An exciton screened by a two-dimensional electron gas in a magnetic field

Static Thomas–Fermi screening with length r₀ = 10 gives v = 1/r − ∫₀^∞ e^(−t) dt/√(r² + 100t²). In excitonic units the relative motion in the continuum plane has H = −½∇² + V, with V = −v + 0.005r² for equal masses and zero pseudomomentum in a field B = 0.2. Enclose E, the lowest level with angular momentum m = 1.

Bounds are rounded outwards (lower ones down, upper ones up), and coefficients so as to raise the parabola. Gaps and percentages come from the printed numbers.

On radial functions, with measure r dr, H = −½(d²/dr² + (1/r)d/dr) + 0.5/r² + V. Near 0, v ≈ 1/r − 0.1 ln(11.23/r), and far out v ≈ 100/r³ − 90000/r⁵. Since V ≥ −1/r, the Coulomb level with no nodes, n = 3/2, gives E ≥ −1²/(2·1.5²) = −2/9. V is concave in r², so it lies below the parabola −0.2458 + 0.01355r² that touches at r = 3.5. Its frequency is ω = √0.0271, so E ≤ −0.2458 + 2ω ≤ 0.0835.

The positive function ψ = r (r + 0.048)^(−0.003312) exp(−0.631r) has
  Hψ/ψ = V − 0.1990805 + 1.05/r − 0.105589872/(r + 0.048) − 0.001661484672/(r + 0.048)².
Interval arithmetic shows that this exceeds −0.02 everywhere, so by Barta's theorem E does too.
Some values, each from the unrounded v:
r | r·v | V | parabola | Hψ/ψ
0.08 | 0.960 | −12.0 | −0.246 | −0.00516
0.3 | 0.890 | −2.97 | −0.245 | 0.0160
0.7 | 0.801 | −1.14 | −0.239 | 0.0147
1 | 0.749 | −0.744 | −0.232 | 0.00464
2 | 0.621 | −0.290 | −0.192 | −0.0163
3 | 0.530 | −0.132 | −0.124 | −0.0157
4 | 0.462 | −0.0355 | −0.0290 | 0.00172
7 | 0.327 | 0.198 | 0.418 | 0.134
10 | 0.245 | 0.475 | 1.11 | 0.371

Temple's E ≥ ⟨H⟩ − variance/(ρ − ⟨H⟩) needs a floor ρ under all but one level of m = 1. Counting nodes in a staircase below V gives ρ = 0.247. The trial φ = r (1 − (23/300)r)exp(−0.59r) has Hφ = r (−3157/15000 + (80063/6000000)r)exp(−0.59r) + (V + 1/r)φ, so ⟨H⟩ ≈ 0.2385 − 0.2882 + 0.0506 = 0.0009, the first term being kinetic, with variance 7.88e-4. Subtracting 7.88e-4/0.246 gives E ≥ −0.0024.

Lehmann's and Ritz's bounds from r (1 + (α − 2/3)r)exp(−αr), with a geometric sequence of α chosen afresh in each row. The moments (uncertified) are Ritz's, and the variance is that of the mixture with the highest Temple bound. Gaps are relative to the last ⟨v⟩.
functions | first α | ratio | ⟨r⟩ | ⟨v⟩ | variance | lower | upper | gap/⟨v⟩ | seconds, given the α
1 | 0.59 | – | 2.86 | 0.288 | 7.9e-4 | −0.0024 | 0.0009 | 0.012 | 0.01
2 | 1 | 1.2 | 2.81 | 0.284 | 2.1e-4 | −0.00079 | −0.00017 | 0.0022 | 0.02
3 | 0.63 | 1.3 | 2.82 | 0.284 | 4.0e-5 | −0.000441 | −0.000353 | 3.1e-4 | 0.02
5 | 0.7 | 1.3 | 2.82 | 0.284 | 4.4e-5 | −0.000402 | −0.000369 | 1.2e-4 | 0.02
8 | 0.7 | 1.2 | 2.82 | 0.284 | 4.0e-7 | −0.00038320 | −0.00038247 | 2.6e-6 | 0.04
12 | 0.5 | 1.2 | 2.82 | 0.284 | 8.4e-9 | −0.000382621 | −0.000382586 | 1.2e-7 | 0.05

So −0.000382621 ≤ E ≤ −0.000382586. Half of the variance comes from r < 2.7 with one function, and from r < 0.26 with 12. Relative to ⟨v⟩, the earlier lower bounds fall short of the best upper one by 78% (Coulomb) and 6.9% (Barta).

Varying B:
B | parabola | lower | upper
0.07 | 0.0138 | −0.05163 | −0.05162
0.14 | 0.0489 | −0.02716 | −0.02715
0.2 | 0.0835 | −0.00039 | −0.00038
0.28 | 0.1337 | 0.04050 | 0.04051
0.56 | 0.3288 | 0.20952 | 0.20958